Temple's inequality for two bosons and an impurity on a triangle

The bonds ⟨ij⟩ are 1–2, 1–3, 2–3. Two bosons hop with amplitude −t and an impurity with −t′. Two bosons on one site have energy U, and each boson on the impurity's site adds V. Enclose the lowest eigenvalue E₀ for
  (a) t = 3; t′ = 2; U = 6; V = −4
  (b) t = 1; t′ = 2; U = 3; V = 6
  (c) t = 1; t′ = 1; U = 8; V = 1

Bounds on energies and overlaps are rounded outwards (lower ones down, upper ones up). Percentages come from the rounded numbers as printed.

(a) Let ψ depend on the particles' sites, in the order named. No off-diagonal element is positive, so by Perron–Frobenius some ground state is nonnegative and has every symmetry. Up to the site permutations (1 2 3) and (1 2), and exchanging the bosons, the amplitudes (with their weights) are ψ₁ on [1,1,1] (3), ψ₂ on [1,1,2] (6), ψ₃ on [1,2,1] (12), ψ₄ on [1,2,3] (6). The weight w counts the configurations that share an amplitude. H is symmetric for the squared norm Σ wψ², and ⟨H⟩ = Σ wψ(Hψ)/Σ wψ². On the amplitudes, H acts as
  (Hψ)₁ = −2ψ₁ − 4ψ₂ − 12ψ₃
  (Hψ)₂ = −2ψ₁ + 4ψ₂ − 6ψ₃ − 6ψ₄
  (Hψ)₃ = −3ψ₁ − 3ψ₂ − 9ψ₃ − 5ψ₄
  (Hψ)₄ = −6ψ₂ − 10ψ₃

Delete row and column 3. What is left maps (1, 1, 1) to (−6, −4, −6), so none of its levels is below the smallest entry-by-entry ratio of the second vector to the first (Barta). By interlacing, the second level of these equations is at least β = −6. Then ⟨(H − E₀)(H − β)⟩ ≥ 0 gives E₀ ≥ ⟨H⟩ − σ²/(β − ⟨H⟩), for a state of variance σ² with ⟨H⟩ < β (Temple), while E₀ ≤ ⟨H⟩.

ψ = (4, 2, 4, 3) has Hψ = (−64, −42, −69, −52), and
  ⟨ψ|ψ⟩ = 48 + 24 + 192 + 54 = 318
  ⟨ψ|Hψ⟩ = −768 − 504 − 3312 − 936 = −5520
  ⟨Hψ|Hψ⟩ = 12288 + 10584 + 57132 + 16224 = 96228
So ⟨H⟩ = −5520/318 = −920/53 ≤ −17.3584 and σ² = 96228/318 − (5520/318)² ≈ 1.2866. In terms of the three sums, Temple's bound is (β⟨ψ|Hψ⟩ − ⟨Hψ|Hψ⟩)/(β⟨ψ|ψ⟩ − ⟨ψ|Hψ⟩), so E₀ ≥ [−6·(−5520) − 96228]/[−6·318 + 5520] = −5259/301 ≥ −17.4718.

ψ = (13, 8, 14, 11) has Hψ = (−226, −144, −244, −188), and
  ⟨ψ|ψ⟩ = 507 + 384 + 2352 + 726 = 3969
  ⟨ψ|Hψ⟩ = −8814 − 6912 − 40992 − 12408 = −69126
  ⟨Hψ|Hψ⟩ = 153228 + 124416 + 714432 + 212064 = 1204140
So ⟨H⟩ = −69126/3969 ≤ −17.4164 and σ² = 1204140/3969 − (69126/3969)² ≈ 0.0525. Then E₀ ≥ [−6·(−69126) − 1204140]/[−6·3969 + 69126] ≥ −17.4211. This state's squared overlap with the ground state is at least (β − ⟨H⟩)/(β − E₀) (Eckart), and so by the lower bound at least 0.999.

Hence −17.4211 ≤ E₀ ≤ −17.4164, a gap of 0.035% of the trial energy's depth below the best unsymmetrized configuration (at −4). Numerically (uncertified) E₀ ≈ −17.41852, so the lower bound has 55% of the slack.

(b) Now
  (Hψ)₁ = 15ψ₁ − 4ψ₂ − 4ψ₃
  (Hψ)₂ = −2ψ₁ + ψ₂ − 2ψ₃ − 2ψ₄
  (Hψ)₃ = −ψ₁ − ψ₂ + 3ψ₃ − 3ψ₄
  (Hψ)₄ = −2ψ₂ − 6ψ₃

Delete row and column 4. What is left maps (2, 5, 2) to (2, −3, −1), so β = −3/5.

ψ = (1, 3, 2, 4) has Hψ = (−5, −11, −10, −18), and
  ⟨ψ|ψ⟩ = 3 + 54 + 48 + 96 = 201
  ⟨ψ|Hψ⟩ = −15 − 198 − 240 − 432 = −885
  ⟨Hψ|Hψ⟩ = 75 + 726 + 1200 + 1944 = 3945
So ⟨H⟩ = −885/201 = −295/67 ≤ −4.4029 and σ² = 3945/201 − (885/201)² ≈ 0.2406. Then E₀ ≥ [−(3/5)·(−885) − 3945]/[−(3/5)·201 + 885] = −2845/637 ≥ −4.4663.

ψ = (4, 10, 8, 15) has Hψ = (−12, −44, −35, −68), and
  ⟨ψ|ψ⟩ = 48 + 600 + 768 + 1350 = 2766
  ⟨ψ|Hψ⟩ = −144 − 2640 − 3360 − 6120 = −12264
  ⟨Hψ|Hψ⟩ = 432 + 11616 + 14700 + 27744 = 54492
So ⟨H⟩ = −12264/2766 = −2044/461 ≤ −4.4338 and σ² = 54492/2766 − (12264/2766)² ≈ 0.0417. Then E₀ ≥ [−(3/5)·(−12264) − 54492]/[−(3/5)·2766 + 12264] ≥ −4.4448. This state's squared overlap with the ground state is at least 0.997.

Hence −4.4448 ≤ E₀ ≤ −4.4338, a gap of 0.25% of the trial energy's depth below the best unsymmetrized configuration (at 0). Numerically E₀ ≈ −4.4368, so the lower bound has 73% of the slack.

(c) Now
  (Hψ)₁ = 10ψ₁ − 2ψ₂ − 4ψ₃
  (Hψ)₂ = −ψ₁ + 7ψ₂ − 2ψ₃ − 2ψ₄
  (Hψ)₃ = −ψ₁ − ψ₂ − ψ₃ − 2ψ₄
  (Hψ)₄ = −2ψ₂ − 4ψ₃

Delete row and column 3. What is left maps (1, 1, 3) to (8, 0, −2), so β = −2/3.

ψ = (1, 1, 3, 3) has Hψ = (−4, −6, −11, −14), and
  ⟨ψ|ψ⟩ = 3 + 6 + 108 + 54 = 171
  ⟨ψ|Hψ⟩ = −12 − 36 − 396 − 252 = −696
  ⟨Hψ|Hψ⟩ = 48 + 216 + 1452 + 1176 = 2892
So ⟨H⟩ = −696/171 = −232/57 ≤ −4.0701 and σ² = 2892/171 − (696/171)² ≈ 0.3460. Then E₀ ≥ [−(2/3)·(−696) − 2892]/[−(2/3)·171 + 696] = −1214/291 ≥ −4.1719.

ψ = (4, 5, 12, 14) has Hψ = (−18, −21, −49, −58), and
  ⟨ψ|ψ⟩ = 48 + 150 + 1728 + 1176 = 3102
  ⟨ψ|Hψ⟩ = −216 − 630 − 7056 − 4872 = −12774
  ⟨Hψ|Hψ⟩ = 972 + 2646 + 28812 + 20184 = 52614
So ⟨H⟩ = −12774/3102 = −2129/517 ≤ −4.1179 and σ² = 52614/3102 − (12774/3102)² ≈ 0.0035. Then E₀ ≥ [−(2/3)·(−12774) − 52614]/[−(2/3)·3102 + 12774] ≥ −4.1190. This state's squared overlap with the ground state is at least 0.999.

Hence −4.1190 ≤ E₀ ≤ −4.1179, a gap of 0.027% of the trial energy's depth below the best unsymmetrized configuration (at 0). Numerically E₀ ≈ −4.11829, so the lower bound has 65% of the slack.